Replacing the long-range repulsion in heptafulvene by a short-range lower bound

The molecule is C₈H₈, with the SMILES C=C1C=CC=CC=C1. Its eight carbons, numbered in that order, have one π orbital each, and the eight bonds are 1–2–…–8 and 2–8. The Hamiltonian is H = −t Σ hᵢⱼ + U Σ nᵢ↑nᵢ↓ + Σ Vᵢⱼ(nᵢ − 1)(nⱼ − 1), where hᵢⱼ = Σσ (c†ᵢσ cⱼσ + h.c.) hops along a bond. Here t = 2.4 eV and U = 11.26 eV. The geometry is idealized as flat, with bonds of 1.4 Å, regular rings and radial bonds from the rings. The last sum has each pair of atoms once. At r Å apart, Vᵢⱼ is Ohno's form U/√(1 + (Ur/14.4)²) rounded to 0.01 eV, which at the shortest distances gives 7.59 eV at 1.40 Å, 5.35 eV at 2.37 Å and 5.09 eV at 2.523 Å.

E₀ is the lowest energy of this finite Pariser–Parr–Pople model with eight π electrons. How much of the repulsion can a short-range model keep, while staying below it as an operator?

Bounds are rounded outwards (lower ones down, upper ones up), and the uniform repulsion W is rounded down. Errors come from the printed numbers.

Up to one-body terms the repulsion is ½Σᵢⱼ Vᵢⱼnᵢnⱼ, with Vᵢᵢ = U. Its rows for inequivalent atoms are:
atom 1: 11.26, 7.59, 5.35, 3.66, 3.06, 3.06, 3.66, 5.35
atom 2: 7.59, 11.26, 7.59, 5.09, 4.24, 4.24, 5.09, 7.59
atom 3: 5.35, 7.59, 11.26, 7.59, 5.09, 4.24, 4.24, 5.09
atom 4: 3.66, 5.09, 7.59, 11.26, 7.59, 5.09, 4.24, 4.24
atom 5: 3.06, 4.24, 5.09, 7.59, 11.26, 7.59, 5.09, 4.24

Put xᵢ = nᵢ − ρᵢ, with ρ = (1.05, 1.03, 0.96, 1.01, 0.99, 0.99, 1.01, 0.96) rounded from the symmetry-averaged density of H's numerical ground state and adjusted so that Σxᵢ = 0; all eigenvalues below are on such neutral vectors. If V − W is positive semidefinite on them, dropping ½x·(V − W)x can only lower the energy. This is Onsager's argument, and it leaves the repulsion W and a one-body potential. The simpler model's ground state, tried in the full H, also gives an upper bound. A uniform on-site W can be as large as V's least eigenvalue, 1.948 eV, whose charge pattern is (0.15, −0.63, 0.44, −0.29, 0.09, 0.09, −0.29, 0.44). With W = 1.94 eV, the dropped term's mean in H's numerical ground state is spread over V's eigenvectors as follows.

eigenvalue v | ⟨x²⟩ along it | ½(v − 1.94)⟨x²⟩
1.948 | 0.6460 | 0.003
2.043 | 0.7462 | 0.038
3.438 | 0.4833 | 0.362
3.997 | 0.4960 | 0.510
5.871 | 0.2694 | 0.530
10.819 | 0.1380 | 0.613
13.160 | 0.1345 | 0.755

A small semidefinite program then chooses, for each of three ranges, a W that is positive semidefinite on neutral vectors and makes that mean nearly least, and V − W ⪰ 0 is checked exactly after rounding. The table has one entry of each symmetry class where some W isn't 0.

atom or pair | V | W on-site | W up to one bond | W up to two bonds
1 | 11.26 | 6.33 | 6.06 | 7.59
2 | 11.26 | 0.62 | 2.25 | 6.15
3 | 11.26 | 3.02 | 4.63 | 7.00
4 | 11.26 | 1.54 | 6.37 | 7.01
5 | 11.26 | 2.09 | 4.03 | 6.71
1–2 | 7.59 | 0 | 0.53 | 3.28
2–3 | 7.59 | 0 | 0.54 | 3.05
3–4 | 7.59 | 0 | 2.36 | 3.35
4–5 | 7.59 | 0 | 1.95 | 3.43
5–6 | 7.59 | 0 | 0.85 | 3.05
1–3 | 5.35 | 0 | 0 | 1.78
2–4 | 5.09 | 0 | 0 | 0.50
3–5 | 5.09 | 0 | 0 | 0.85
3–8 | 5.09 | 0 | 0 | 0.84
4–6 | 5.09 | 0 | 0 | 0.93

Each interacting model's energy is certified by Cholesky factorization in every spin sector, in about 6.4 s. The best determinant found, which breaks spin symmetry with |n↑ − n↓| up to 0.29, gives −15.500 eV, which is 1.392 eV above the last row's upper bound. Errors are measured from that bound, as shares of this correlation energy.

W | largest eigenvalue of V − W | dropped term's mean in H's state | Σ⟨nᵢ↑nᵢ↓⟩ in the simpler model | E₀ ≥ | E₀ ≤ | lower bound's error
none (Hartree) | 13.16 | 5.636 | 2.01 | −23.878 | −15.301 | 502%
uniform on-site | 11.22 | 2.811 | 1.75 | −20.251 | −16.151 | 241%
on-site | 10.59 | 2.123 | 1.65 | −19.431 | −16.335 | 182%
up to one bond | 7.76 | 0.794 | 1.55 | −17.777 | −16.782 | 64%
up to two bonds | 1.68 | 0.138 | 1.48 | −17.036 | −16.887 | 10%
all of V | 0.00 | 0.000 | 1.46 | −16.893 | −16.892 | –

Cutting V off in the fluctuations x, while keeping the one-body potential, isn't safe. Taking U alone or U and the bonds' Vᵢⱼ as W leaves least eigenvalues of −9.31 and −9.92 eV in V − W, and gives energies of about −9.603 and −18.785 eV, the first of which is above E₀.